Rydberg blockade on a king's graph with vacancies (11 atoms), at detuning Δ = 0

11 atoms sit on a square grid of spacing 1 (dots are empty):
  .  1  2  3  4
  .  .  .  5  6
  7  8  9 10 11
A radius of 1.6 blockades 18 pairs: 1–2, 2–3, 2–5, 3–4, 3–5, 3–6, 4–5, 4–6, 5–6, 5–9, 5–10, 5–11, 6–10, 6–11, 7–8, 8–9, 9–10, 10–11. No such pair may be doubly excited. In units of half the Rabi frequency, H = −Σ σˣᵢ − Δk on the allowed configurations, where k counts excited atoms and Δ = 0. Bound the lowest energy E₀.

Bounds, including those on Hψ/ψ, ⟨k⟩ and the cliques' levels, are rounded outwards (lower ones down, upper ones up). Widths come from the printed bounds.

Keeping the blockade only inside the cliques {1,2}, {3,4}, {5,6,10,11}, {7,8}, {9} enlarges the space, which can only lower the energy. Each clique is then a superatom whose drive grows as √size, with lowest level −√4 = −2, −√2 > −1.415 and −√1 = −1, so E₀ ≥ −2 − 3×1.415 − 1 = −7.245.

Off-diagonal elements are ≤ 0, so E₀ ≥ min Hψ/ψ for any ψ > 0 (Barta). The N(k) configurations with k excitations leave at most F(k) atoms free to be excited. Take ψ = 0.66ᵏ. Then Hψ/ψ (last column) is lowest for an excited set that leaves the most free:
k | N | such a set | its free atoms | F | −k/0.66 − 0.66F ≥
0 | 1 | {} | {1…11} | 11 | −7.26
1 | 11 | {1} | {3…11} | 9 | −7.46
2 | 37 | {1,7} | {3,4,5,6,9,10,11} | 7 | −7.66
3 | 49 | {1,7,9} | {3,4,6,11} | 4 | −7.19
4 | 24 | {1,7,9,11} | {3,4} | 2 | −7.39
5 | 3 | {1,3,7,9,11} | {} | 0 | −7.58
So this ψ gives E₀ ≥ −7.66. From above, ψ = 0.65ᵏ weights the rows by N×0.4225ᵏ ≈ 1, 4.65, 6.60, 3.70, 0.765, 0.0404. The unrounded weights give ⟨k⟩ ≥ 1.922, so E₀ ≤ −(2/0.65)⟨k⟩ ≤ −5.91.

Now let ψ be any function of k. Barta gives E₀ ≥ −7.43 if every ratio r(k) = ψ(k+1)/ψ(k) has F(k)r(k) ≤ 7.43 − k/r(k−1). Rounding each down:
  r(0) = 7.43/11 → 0.675
  r(1) = (7.43 − 1/0.675)/9 → 0.66
  r(2) = (7.43 − 2/0.66)/7 → 0.628
  r(3) = (7.43 − 3/0.628)/4 → 0.663
  r(4) = (7.43 − 4/0.663)/2 → 0.698
and finally 7.43 − 5/0.698 ≈ 0.27 ≥ 0. This is a tridiagonal eigenproblem with squared off-diagonals (k+1)F(k) = 11, 18, 21, 16, 10. Rayleigh's upper bound replaces F(k) by its mean (k+1)N(k+1)/N(k), giving 11, 2²×37/11 ≈ 13.5, 3²×49/37 ≈ 11.9, 4²×24/49 ≈ 7.84, 5²×3/24 ≈ 3.13.

Or each excited atom brings its own factor:
atoms | neighbours | factor | true occupation ≈
1 | 1: {2} | 0.71 | 0.33
7 | 7: {8} | 0.82 | 0.37
8 | 8: {7,9} | 0.57 | 0.10
2 | 2: {1,3,5} | 0.71 | 0.15
4 | 4: {3,5,6} | 0.63 | 0.26
9 | 9: {5,8,10} | 0.82 | 0.28
11 | 11: {5,6,10} | 0.75 | 0.30
3 | 3: {2,4,5,6} | 0.63 | 0.13
10 | 10: {5,6,9,11} | 0.5 | 0.09
6 | 6: {3,4,5,10,11} | 0.34 | 0.05
5 | 5: {2,3,4,6,9,10,11} | 0.28 | 0.01
Of the 125 configurations, none is worse than the first of these three:
  {6,7,9} excited, {1,2} free: −1/0.34 − 2/0.82 − 2×0.71 ≥ −6.801
  {2,6,7,9} excited, none free: −1/0.71 − 1/0.34 − 2/0.82 ≥ −6.789
  {1,6,7,9} excited, none free: −1/0.71 − 1/0.34 − 2/0.82 ≥ −6.789
So E₀ ≥ −6.801, against −7.66 with one factor.

Barta's and Rayleigh's bounds, each optimized separately, with parameters counted after symmetry and widths relative to the 6.1612 that driving provably gains:
  ψ(k), from the two tridiagonal eigenvalues (5 parameters): [−7.4201, −5.9414], 24%
  a factor per excited atom (11 parameters): [−6.7617, −6.1444], 10%
  × a function of k (15 parameters): [−6.5491, −6.1489], 6.5%
  × a factor per free atom (22 parameters): [−6.2173, −6.1604], 0.92%
  × pair factors at distance 2 in the blockade graph (34 parameters): [−6.1968, −6.1607], 0.59%
  eigenvector (all 125 configurations): [−6.1613, −6.1612]

Elsewhere ψ(k) gives [−2.48, −2.27] at Δ = −4, [−13.76, −11.77] at Δ = 2 and [−100.50, −100.15] at Δ = 20. For large Δ the ends approach −5Δ − 10/Δ and −5Δ − 3.13/Δ.